Weighted cluster bounds for the mass-imbalanced Hubbard model on the two-leg ladder with flux π at n = 1

Spin-½ electrons move on an infinite one-dimensional lattice with sites A and B in each cell. Each cell's bonds, with the far end's cell offset in brackets, are of two types:
  α: A–A(1), with t↑ = 1, t↓ = 0.4; B–B(1), with t↑ = −1, t↓ = −0.4
  β (rungs): A–B, with t↑ = 0.5, t↓ = 0.2
Each site has three bonds.

  H = Σ_bonds [−t↑ T↑_ij − t↓ T↓_ij] + Σ_sites (U/2) q_i²,

with T↑_ij = c†_i↑ c_j↑ + h.c., T↓_ij = c†_i↓ c_j↓ + h.c. and q_i = n_i − 1. Here U = 6. There is n = 1 electron per site, with any magnetization, and e is the ground-state energy per site. How well do clusters of 2 to 8 sites bound e from below?

Bounds are rounded outwards (lower ones down, upper ones up), and levels are rounded down unless marked “about”. Unless stated otherwise, gaps and percentages come from the printed numbers.

Single bonds. Sharing each site's terms equally among its bonds writes H as a sum of two-site operators h.
  α, 2 per cell: h = −T↑_12 − 0.4 T↓_12 + (q_1² + q_2²). With N = 0 to 4 electrons the lowest levels are 2, 0, 1 − 0.2√74 ≥ −0.7205, 0 and 2.
  β, 1 per cell: h = −0.5 T↑_12 − 0.2 T↓_12 + (q_1² + q_2²). The levels are 2, 0.5, 1 − 0.1√149 ≥ −0.2207, 0.5 and 2.
The minima add, so e ≥ [2 × (−0.7205) − 0.2207]/2 ≥ −0.8309.

Upper bounds come from trial states. Uncorrelated sites, filled at random so as to minimize just the on-site terms, have energy 0. A Hartree–Fock state in a doubled cell (local spins up to 0.47, hardly any net spin, densities that differ by up to 0.08 on equivalent sites) gives e ≤ −0.2065. Matrix-product states of bond dimension 16, 40 and 100 give e ≤ −0.2367, −0.2391 and −0.2395. A gap is the distance from a lower bound to −0.2395, relative to the energy 0.2395 gained over the uncorrelated sites.

Anderson's clusters. Averaging a ground state over the lattice's symmetries keeps its energy and gives equivalent terms equal means. All sites are equivalent. Symmetries may change signs of c, so within a type a hopping on a bond of opposite t counts with a minus sign. So if a cluster operator h has the same total coefficient, for each type of term, as one cell of H − μ Σ q_i, then 2e = ⟨h⟩, which is at least the lowest level λ of h over all sectors of particle number and Sᶻ. Each bound has its own best μ, and a cluster's means refer to a mixture of the lowest states of h with the right density. The table gives the lower bound on e when each total is shared equally, and when the shares are optimized. Sites are named by position, so B1 is site B of cell 1.
row | sites | shape | bonds | largest sector | equal weights | optimized | gap | seconds
(a) | A0 B0 A1 | path | 1α 1β | 9 | −0.7369 | −0.5725 | 139% | 0.1
(b) | A0 B0 A1 B1 | 4-ring | 2α 2β | 36 | −0.5694 | −0.5694 | 138% | <0.1
(c) | A0 A1 B1 A2 | star | 2α 1β | 36 | −0.4470 | −0.3055 | 28% | 0.1
(d) | A0 B0 A1 B1 A2 | 4-ring, one dangling site | 3α 2β | 100 | −0.4229 | −0.3034 | 27% | 0.8
(e) | A0 B0 A1 B1 A2 B2 | two 4-rings | 4α 3β | 400 | −0.3608 | −0.2937 | 23% | 1
(f) | A0 B0 A1 B1 A2 B2 A3 | two 4-rings, one dangling site | 5α 3β | 1225 | −0.3446 | −0.2727 | 14% | 8
(g) | A0 B0 A1 B1 A2 B2 A3 B3 | three 4-rings | 6α 4β | 4900 | −0.3358 | −0.2671 | 12% | 31
Optimized, (c) with 4 sites beats every equal-weight row. At equal size, optimized (c) beats (b) despite having fewer bonds.

Number the sites as listed, from 1. Row (a) has bonds α 13, β 12. Its optimized weights, at μ = 0, round to
  h = −0.8 T↓_13 − 0.2 T↓_12 − 2 T↑_13 − 0.5 T↑_12 + 4.38 q_1² + 1.62 q_3².
With 0, 1, 2, … electrons the lowest levels are about 6.00, 0.53, −1.144, −1.145, −1.144, 0.53, 6.00. The proved minimum gives e ≥ −1.1452/2 = −0.5726. A separate certificate, not shown, has less rounded coefficients, and its own minimum over all particle numbers gives −0.5725.

Row (c) has bonds α 12 24, β 23. Its optimized weights, at μ = 0, round to
  h = −0.8(T↓_12 + T↓_24)/2 − 0.2 T↓_23 − 2(T↑_12 + T↑_24)/2 − 0.5 T↑_23 + 0.86(q_1² + q_4²)/2 + 5.15 q_2² − 0.01 q_3².
The levels are about 6.00, 0.42, −0.28, −0.610, −0.611, −0.610, −0.28, 0.42, 6.00. The proved minimum gives e ≥ −0.6110/2 = −0.3055.

Row (d) has bonds α 13 24 35, β 12 34. Its optimized weights, at μ = 0, round to
  h = −0.41 T↓_13 − 0.39 T↓_35 − 0.03 T↓_12 − 0.17 T↓_34 − 1.02 T↑_13 − 0.98 T↑_35 − 0.03 T↑_12 − 0.47 T↑_34 + 0.59 q_1² + 5.06 q_3² + 0.35 q_5².
The levels are about 6.00, 0.50, −0.27, −0.596, −0.604, −0.607, −0.604, −0.596, −0.27, 0.50, 6.00. The proved minimum gives e ≥ −0.6071/2 ≥ −0.3036. A separate certificate with less rounded coefficients gives −0.3034.

Row (e) has bonds α 13 24 35 46, β 12 34 56. In its certificate, at μ = 0, h is the sum over rows of the coefficient times the average of the operators.
operators | equal share | mean at equal shares (uncertified) | optimized coefficient, rounded
T↑_ij on α bonds, total −2:
  T↑_13, T↑_35 | 1/2 | 0.44 | −1
  −T↑_24, −T↑_46 | 1/2 | 0.44 | −1
T↓_ij on α bonds, total −0.8:
  T↓_13, T↓_35 | 1/2 | 0.41 | −0.4
  −T↓_24, −T↓_46 | 1/2 | 0.41 | −0.4
T↑_ij on β bonds, total −0.5:
  T↑_12, T↑_56 | 2/3 | 0.17 | −0.05
  T↑_34 | 1/3 | 0.12 | −0.45
T↓_ij on β bonds, total −0.2:
  T↓_12, T↓_56 | 2/3 | 0.15 | 0.02
  T↓_34 | 1/3 | 0.09 | −0.22
q_i², total 6:
  q_1², q_5² | 1/3 | 0.08 | 0.37
  q_2², q_6² | 1/3 | 0.08 | 0.37
  q_3² | 1/6 | 0.14 | 2.63
  q_4² | 1/6 | 0.14 | 2.63
The levels are about 6.00, 2.76, 0.35, −0.04, −0.31, −0.47, −0.587, −0.47, −0.31, −0.04, 0.35, 2.76, 6.00. The proved minimum gives e ≥ −0.5875/2 ≥ −0.2938. A separate certificate with less rounded coefficients gives −0.2937. Equal weights let ⟨T↓_12⟩ exceed ⟨T↓_34⟩ by 0.06, and the optimum brings both to about 0.11.

Reweighting (e) gains 0.0671, or 55% of its gap at equal weights. By the unrounded bounds of separate runs, reweighting only q_i² gives 52% of that gain, only T↓_ij gives 2%, only T↑_ij gives 1% and only q_i gives under 1%. Reweighting all but q_i² gives 2%, all but T↓_ij gives 92%, all but T↑_ij gives 71% and all but q_i gives over 99%.

The gap 0.0542 of (e) splits among the terms of H by the difference of their uncertified means (each T as on the first bond of its type):
term | coefficient per site | mean in the bound | in the best trial state | part of the gap
T↑_ij on α bonds | −1 | 0.386 | 0.310 | 0.076
T↓_ij on α bonds | −0.4 | 0.371 | 0.261 | 0.044
T↑_ij on β bonds | −0.25 | 0.130 | 0.138 | −0.002
T↓_ij on β bonds | −0.1 | 0.106 | 0.090 | 0.002
q_i² | 3 | 0.095 | 0.073 | −0.066

Result: −0.2671 ≤ e ≤ −0.2395, a gap of 12%. The lower bound comes from row (g), by a separate certificate that is not shown. The best mean-field energy found, −0.2065, is too high by 0.0330 to 0.0606.